Sums of squares for a spin-½ chain with XXZ, ZXX, XYY and YYX terms

Each site n ∈ ℤ has a spin ½, with Pauli matrices Xₙ, Yₙ, Zₙ, and

H = Σₙ [XₙXₙ₊₁Zₙ₊₂ + ZₙXₙ₊₁Xₙ₊₂ − 1.5 (XₙYₙ₊₁Yₙ₊₂ + YₙYₙ₊₁Xₙ₊₂)].

Bound the ground-state energy per site, e, by writing H as a constant plus squares.

Bounds are rounded outwards (lower ones down, upper ones up). Gaps come from the printed numbers.

Term by term, e ≥ −5. Anticommuting terms do better, with a term shared among its translates where that helps: ((1/3)X₁X₂Z₃ + (1/3)X₂X₃Z₄ + (1/3)X₃X₄Z₅)² = 1/3, ((1/3)Z₁X₂X₃ + (1/3)Z₂X₃X₄ + (1/3)Z₃X₄X₅)² = 1/3, (−0.5Y₁Y₂X₃ − 0.5Y₂Y₃X₄ − 0.5Y₃Y₄X₅)² = 0.75 and (−0.5X₁Y₂Y₃ − 0.5X₂Y₃Y₄ − 0.5X₃Y₄Y₅)² = 0.75, so e ≥ −√(1/3) − √(1/3) − √0.75 − √0.75 ≥ −2.887.

A square A†A has a nonnegative mean, and a Pauli string's lies in [−1, 1]. Write ≃ for equality once summed over translates.
A = 2 + Z₂X₃ + X₁X₂Z₃ − Y₁Y₂X₃ + X₂X₃Z₄ − Z₂X₃X₄ has A†A = 9 − 2X₄ + 4Z₂X₃ − 2Y₂Y₄ + 4X₁X₂Z₃ + 2X₁Y₂Y₃ − 4Y₁Y₂X₃ + 4X₂X₃Z₄ − 4Z₂X₃X₄ − 2X₁Y₂Y₃X₄ ≃ 9 − 2X₁ + 4Z₁X₂ − 2Y₁Y₃ + 8X₁X₂Z₃ + 2X₁Y₂Y₃ − 4Y₁Y₂X₃ − 4Z₁X₂X₃ − 2X₁Y₂Y₃X₄.
B = 11 − 7Y₁Y₂X₃ + X₂X₃Z₄ − 5Y₂Y₃X₄ + 3Z₂X₃X₄ + 5Z₃X₄X₅ has B†B = 230 − 30X₂Z₃ + 6Y₂Y₄ − 154Y₁Y₂X₃ + 22X₂X₃Z₄ − 110Y₂Y₃X₄ + 66Z₂X₃X₄ + 110Z₃X₄X₅ + 10X₂Y₃Y₄X₅ ≃ 230 − 30X₁Z₂ + 6Y₁Y₃ + 22X₁X₂Z₃ − 264Y₁Y₂X₃ + 176Z₁X₂X₃ + 10X₁Y₂Y₃X₄.
C = 10 + X₂Z₃ + 3X₁X₂Z₃ + 2X₂X₃Z₄ − 5X₂Y₃Y₄ + Z₂X₃X₄ − 6X₃Y₄Y₅ has C†C = 176 + 6X₁ + 20X₂Z₃ − 20Z₃X₄ + 4Y₂Y₄ + 60X₁X₂Z₃ + 40X₂X₃Z₄ − 100X₂Y₃Y₄ + 2Y₂Y₃X₄ + 20Z₂X₃X₄ − 120X₃Y₄Y₅ + 6X₁Y₂Y₃X₄ ≃ 176 + 6X₁ + 20X₁Z₂ − 20Z₁X₂ + 4Y₁Y₃ + 100X₁X₂Z₃ − 220X₁Y₂Y₃ + 2Y₁Y₂X₃ + 20Z₁X₂X₃ + 6X₁Y₂Y₃X₄.
D = 1 − X₁X₂Z₃ − X₁Y₂Y₃ + Z₁X₂X₃ − X₂Y₃Y₄ + Z₂X₃X₄ has D†D = 6 + 2Z₂X₃ − 2Y₁Y₃ − 2X₁X₂Z₃ − 2X₁Y₂Y₃ + 2Z₁X₂X₃ − 2X₂Y₃Y₄ + 2Z₂X₃X₄ − 2X₁X₂Z₃X₄ − 2X₁Y₂Y₃X₄ ≃ 6 + 2Z₁X₂ − 2Y₁Y₃ − 2X₁X₂Z₃ − 4X₁Y₂Y₃ + 4Z₁X₂X₃ − 2X₁X₂Z₃X₄ − 2X₁Y₂Y₃X₄.
The summand of H is then ≃ 0.0247 A†A + 0.00534 B†B + 0.00695 C†C + 0.005 D†D − 2.7037 + 0.0077 X₁ + 0.0212 X₁Z₂ + 0.0302 Z₁X₂ − 0.00044 Y₁Y₃ − 0.00008 X₁X₂Z₃ − 0.0004 X₁Y₂Y₃ − 0.00534 Y₁Y₂X₃ − 0.00004 Z₁X₂X₃ + 0.01 X₁X₂Z₃X₄ − 0.0357 X₁Y₂Y₃X₄, so e ≥ −2.8148, after subtracting the sizes of the leftover strings.

Matrix-product states of bond dimension χ give e ≤ −2.148 (χ = 2), −2.215 (χ = 4), −2.239 (χ = 8) and −2.240 (χ = 16 to 32). From its unrounded means, the best has ⟨A†A⟩ = 2.5, ⟨B†B⟩ = 41.6, ⟨C†C⟩ = 29.96 and ⟨D†D⟩ = 2.3. With their weights these contribute 0.062 + 0.222 + 0.208 + 0.012 = 0.504 to its excess of about 0.575 over −2.8148, and the leftover strings the rest. The best product state found has −1.225, which puts the correlation energy at about 1.015. Gaps to −2.240 below are fractions of that.

A semidefinite program finds the best squares built from all strings, of limited length, in a window of sites, with leftover terms of H bounded by their size:

most factors | most sites spanned | window | strings | e ≥ | gap | time
1 | 1 | 4 | 13 | −5 | 272% | 0.01 s
1 | 1 | 12 | 37 | −5 | 272% | 0.02 s
2 | 2 | 4 | 40 | −3.087 | 83% | 0.03 s
2 | 2 | 10 | 112 | −2.920 | 67% | 0.4 s
2 | 3 | 6 | 100 | −2.480 | 24% | 0.2 s
3 | 3 | 4 | 112 | −2.637 | 39% | 0.2 s
3 | 3 | 6 | 208 | −2.347 | 11% | 2 s
2 | 3 | 10 | 184 | −2.438 | 20% | 2 s

So −2.347 ≤ e ≤ −2.240. The lower bound comes from the row (3, 3, 6), by a separate certificate that is not printed. The row (2, 3, 6) falls from −2.480 to −2.568 when the squares may not use Yₙ anywhere, −2.535 without XₙYₙ₊₁, −2.535 without YₙXₙ₊₁, −2.522 without XₙZₙ₊₁, −2.521 without Xₙ, −2.511 without ZₙYₙ₊₁, −2.511 without YₙZₙ₊₁ and −2.501 without XₙXₙ₊₁. Other strings, which it uses no more than these, were not tested.

uncertified mean | best row's optimum | trial state
XₙXₙ₊₁Zₙ₊₂ | −0.435 | −0.424
ZₙXₙ₊₁Xₙ₊₂ | −0.435 | −0.424
XₙYₙ₊₁Yₙ₊₂ | 0.492 | 0.464
YₙYₙ₊₁Xₙ₊₂ | 0.492 | 0.464
Xₙ | 0.388 | 0.498
XₙZₙ₊₁ | −0.413 | −0.437
ZₙXₙ₊₁ | −0.413 | −0.437
YₙYₙ₊₂ | 0.165 | 0.181
XₙXₙ₊₁Zₙ₊₂Xₙ₊₃ | −0.465 | −0.516